Frustrating spins 1/2 on a 10-site fragment of the face-centred cubic lattice

All 10 sites have spin s = 1/2. H = Σ J Sᵢ·Sⱼ over 21 bonds:
J = 1 on 1–2, 1–3, 2–4, 2–5, 2–6, 3–5, 3–6, 3–7, 4–8, 5–8, 5–9, 6–8, 6–9, 7–9, 8–10, 9–10
J = x on 2–3, 4–5, 5–6, 6–7, 8–9
As x rises from 0, bound the first point x* at which the ground state's total spin changes.

Bounds are rounded outwards (lower ones down, upper ones up), and the intercepts and slopes of the states' lines are rounded up. Percentages come from the printed bounds.

Write H = A + xB. For x ≤ 0, Lieb–Mattis applies to the sublattices {1,4,5,6,7,10} and {2,3,8,9}, of spins 6×1/2 = 3 and 4×1/2 = 2, so S = 1. Let E be the lowest energy with S = 1, and F that of the other 5 sectors. Certified diagonalization (<0.1 s) gives, at x = 0:
S | multiplets | energy ≥ | slope ⟨B⟩ ≤
0 | 42 | −4.985 | 0.656
1 | 90 | −5.799 | 1.149
2 | 75 | −4.406 | 1.159
3 | 35 | −2.362 | 1.139
4 | 9 | 0.381 | 1.155
The one sector left out has energy ≥ 3.999.

Split B into solvable pieces, with S(…) summing spins:
  0.5 S₅·S(4,6) ≥ −0.5×(1/2)×(1 + 1) = −0.5; likewise S₆·S(5,7)
  S₂·S₃ ≥ −(1/2)×(1/2 + 1) = −0.75; likewise S₈·S₉
  0.5 S₄·S₅ ≥ −0.5×(1/2)×(1/2 + 1) = −0.375; likewise S₆·S₇
Pairs in several pieces get their full J: 2×0.5 = 1 on 4–5, 5–6 (and pairs equivalent by symmetry). So B ≥ −2×0.5 − 2×0.75 − 2×0.375 = −3.25. By Weyl, F ≥ −4.985 − 3.25x while E's state at x = 0 gives E ≤ −5.798 + 1.149x, so x* ≥ 0.813/4.399 ≥ 0.184.

E and F are concave, so they lie above their chords and below their states' lines ⟨A⟩ + x⟨B⟩. The spin holds while one of E's lines is under F's chords, and has changed once one of F's lines is under E's chords. A coarse scan first finds the spin changed at x = 1, so start there.
x = 1: E ≥ −4.78 with line −5.33 + 0.552x, and F ≥ −4.792 (S = 0) with line −4.325 − 0.466x.
  −5.33 + 0.552x minus F's chord is −0.345 at 0 and 0.014 at 1, so x* ≥ 1×0.345/0.359 ≥ 0.961.
  −4.325 − 0.466x minus E's chord is 1.474 at 0 and −0.011 at 1, so x* ≤ 1×1.474/1.485 ≤ 0.993.
x = 0.98: E ≥ −4.792 with line −5.399 + 0.621x, and F ≥ −4.783 (S = 0) with line −4.354 − 0.436x.
  [0, 0.98] is safe: at worst, at 0.98, −4.790 < −4.783.
  −5.399 + 0.621x minus F's chord is −0.00742 at 0.98 and 0.014 at 1, so x* ≥ 0.98 + 0.02×0.00742/0.02142 ≥ 0.9869.
  −4.325 − 0.466x minus E's chord is 0.01032 at 0.98 and −0.011 at 1, so x* ≤ 0.98 + 0.02×0.01032/0.02132 ≤ 0.9897.

So 0.9869 ≤ x* ≤ 0.9897. The width is 0.28% of the lower end, and Weyl's bound reached 19% of that end. To first order in x, S = 0 would cross at (−4.985 + 5.799)/(1.149 − 0.656) ≈ 1.65. Classical spins start to cant near 0.790. Further diagonalization finds a ground state with S = 0 at x = 0.992, 1, 1.5, 2, 3, 5 and 10.